Stretching zero-point energy of 2-chloro-1,3-butadiene

Consider the 9 bonds of 2-chloro-1,3-butadiene (SMILES C=CC(=C)Cl), with the dihedral C–C–C–C near 180°, leaving out all other motion: 1 is C–Cl (1.759 Å, a = 1.72 Å⁻¹); 2 is C–C (1.342 Å, a = 1.85 Å⁻¹); 3 is C–C (1.464 Å, a = 1.81 Å⁻¹); 4 is C–C (1.340 Å, a = 1.84 Å⁻¹); 5 is C–H (1.091 Å, a = 1.9 Å⁻¹); 6 is C–H (1.093 Å, a = 1.91 Å⁻¹); 7 is C–H (1.096 Å, a = 1.92 Å⁻¹); 8 is C–H (1.092 Å, a = 1.9 Å⁻¹); 9 is C–H (1.092 Å, a = 1.91 Å⁻¹). With Δrᵢ a bond's extension and aᵢ its Morse parameter, let xᵢ = aᵢΔrᵢ ∈ ℝ, pᵢ = −i∂/∂xᵢ and yᵢ = 1 − exp(−xᵢ). Wilson's kinetic matrix and B3LYP/def2-SVP force constants, rounded and without couplings under 0.4%, give symmetric matrices g and f. In cm⁻¹, H = p·gp + y·fy, with

p·gp = 5.58p₁² + 9.62p₂² + 9.2p₃² + 9.51p₄² + 65.5(p₅² + p₈²) + 66.1(p₆² + p₉²) + 66.8p₇² − 4.4p₁p₂ − 4p₁p₃ − 5.2(p₂p₃ + p₂p₅) − 4.9(p₂p₆ + p₄p₇ + p₅p₆) − 5.6p₃p₄ − 3.9p₃p₇ − 5.1(p₄p₈ + p₄p₉) − 4.8p₈p₉,
y·fy = 29700y₁² + 69600y₂² + 41700y₃² + 71800y₄² + 39900y₅² + 38900y₆² + 37500y₇² + 39500y₈² + 39000y₉² + 6800y₁y₂ + 4900y₁y₃ + 7000y₂y₃ − 2200y₂y₄ + 590y₂y₆ + 7800y₃y₄ + 620y₃y₇ − 910y₃y₈ + 1200y₄y₇ + 920y₄y₈ + 670y₄y₉.

Bound its lowest eigenvalue E. All claims are about this model, not about experiment.

Bounds, including any figure marked "at least", are rounded outwards (lower ones down, upper ones up); within lower bounds, ε and d·η/2 are rounded up, and the bonds' energies down. The percentages below come from the printed numbers.

Uncoupled, each bond would be a Morse oscillator with energy √(gᵢᵢfᵢᵢ) − gᵢᵢ/4, in all 405.700 + 815.857 + 617.087 + 823.951 + 1600.242 + 1586.999 + 1566.019 + 1592.118 + 1589.059 = 10597.032. Since |2gᵢⱼpᵢpⱼ| ≤ ε(gᵢᵢpᵢ² + gⱼⱼpⱼ²) for ε = |gᵢⱼ|/√(gᵢᵢgⱼⱼ), and likewise for f, paying for the cross terms leaves the shares (0.419, 0.22, 0.064, 0.397, 0.858, 0.864, 0.823, 0.86, 0.861) of the gᵢᵢ and (0.855, 0.838, 0.773, 0.884, 1, 0.994, 0.98, 0.979, 0.993) of the fᵢᵢ. So E ≥ 243.07 + 350.8 + 137.61 + 488.57 + 1483.39 + 1471.74 + 1407.65 + 1461.82 + 1470.37 = 8515.02, and with one quantum in bond 3 the next level is at least 8789.38.

Completing a square with any vector field F(x) gives p·gp ≥ div F − F·g⁻¹F. Take F = N(y − η) for a matrix N with diagonal d, so that div F = Σdᵢ(1 − yᵢ), and put η = f⁻¹d/2. What remains is a quadratic form, and

E ≥ tr N − d·η/2 whenever f − Nᵀg⁻¹N ⪰ 0.

For N = diag(212.3, 452.9, 281.5, 507.6, 1502, 1496.7, 1452, 1500.4, 1500.3) that matrix has the pivots 18900, 39500, 27900, 37600, 4160, 2550, 3150, 3130, 0.0364, and E ≥ 8905.7 − 73.32. The choice N = √(gf) makes the matrix vanish. Its trace is half the sum of the harmonic frequencies 666.8, 1122.4, 1629.7, 1672.7, 3160.2, 3168.4, 3173.3, 3272.3, 3281.4, which before their rounding is at least 10573.55. It has d = (378.94, 796.25, 580.79, 808.02, 1615.27, 1602.20, 1580.94, 1606.99, 1604.16) and η = (0.00531, 0.00516, 0.00582, 0.00499, 0.0202, 0.0206, 0.0210, 0.0204, 0.0205), whose unrounded values give d·η/2 ≤ 88.96.

From above, take the product of exp(−bᵢ(1 − mᵢ)xᵢ + bᵢyᵢ), with b = (72.96, 85.06, 67.32, 86.89, 24.68, 24.26, 23.69, 24.56, 24.29) and means ⟨y⟩ = m = (0.00573, 0.00528, 0.00624, 0.00509, 0.0203, 0.0206, 0.021, 0.0204, 0.0205). Its energy is 5254.20 (kinetic) + 5254.27 (variances) + 89.84 (m·fm). Ritz's method multiplies it by polynomials in y. Each distance below is to the best opposite bound, 10484.59 or 10485.06, relative to the anharmonic correction 88.96.

method | bound | distance | time
N diagonal | ≥ 8832.38 | 1860% | 40 ms
N on bonds that meet (33 entries) | ≥ 10440.8 | 50% | 100 ms
N full (81 entries) | ≥ 10484.59 | 0.53% | 60 ms
degree 0 (1 function) | ≤ 10598.4 | 128% | 50 ms
degree 2 (55 functions) | ≤ 10495.5 | 12% | 80 ms
degree 4 (715 functions) | ≤ 10486.1 | 1.7% | 200 ms
degree 6 (5005 functions) | ≤ 10485.06 | 0.53% | 600 ms

Temple's inequality cannot start, since 8789.38 is 1700 below the trial energy. So 10484.59 ≤ E ≤ 10485.06 for 2-chloro-1,3-butadiene, and the uncoupled value is too high by at least 110.

Forcing some entries of N to zero, and maximizing its trace again, shows what the 5 kinds of pair with the largest |NᵢⱼNⱼᵢ| are worth; the loss is the fall in the lower bound. Couplings are relative to the geometric mean of the diagonal, and the correlation of the y's is the Ritz state's.

pairs | bonds | in g | in f | correlation | loss
(3,4) | C–C, C–C | −0.299 | 0.071 | −0.194 | 150
(2,3) | C–C, C–C | −0.276 | 0.065 | −0.178 | 150
(1,3) | C–Cl, C–C | −0.279 | 0.070 | −0.195 | 130
(1,2) | C–Cl, C–C | −0.300 | 0.075 | −0.190 | 150
(2,5) | C–C, C–H | −0.104 | 0 | −0.050 | 90

For other masses, recalculate the full N, and the Ritz value at degree 6 with b and m adapted to the new g. A deuteron on bond 5 makes g₅₅ = 35.33 and 10060.10 ≤ E ≤ 10060.57. A deuteron on bond 6 makes g₆₆ = 35.61 and 10063.13 ≤ E ≤ 10063.60. A deuteron on bond 7 makes g₇₇ = 35.99 and 10067.19 ≤ E ≤ 10067.68. A deuteron on bond 8 makes g₈₈ = 35.33 and 10062.40 ≤ E ≤ 10062.87. A deuteron on bond 9 makes g₉₉ = 35.61 and 10062.54 ≤ E ≤ 10063.01. In this model deuterium therefore prefers bond 5 (C–H), by at least 1.8 cm⁻¹.

Gaps and ratios use the printed bounds unless stated. Intermediate decimals and uncertified values are each rounded from full precision. The final lower bound is that of the full N, kept to eight decimals.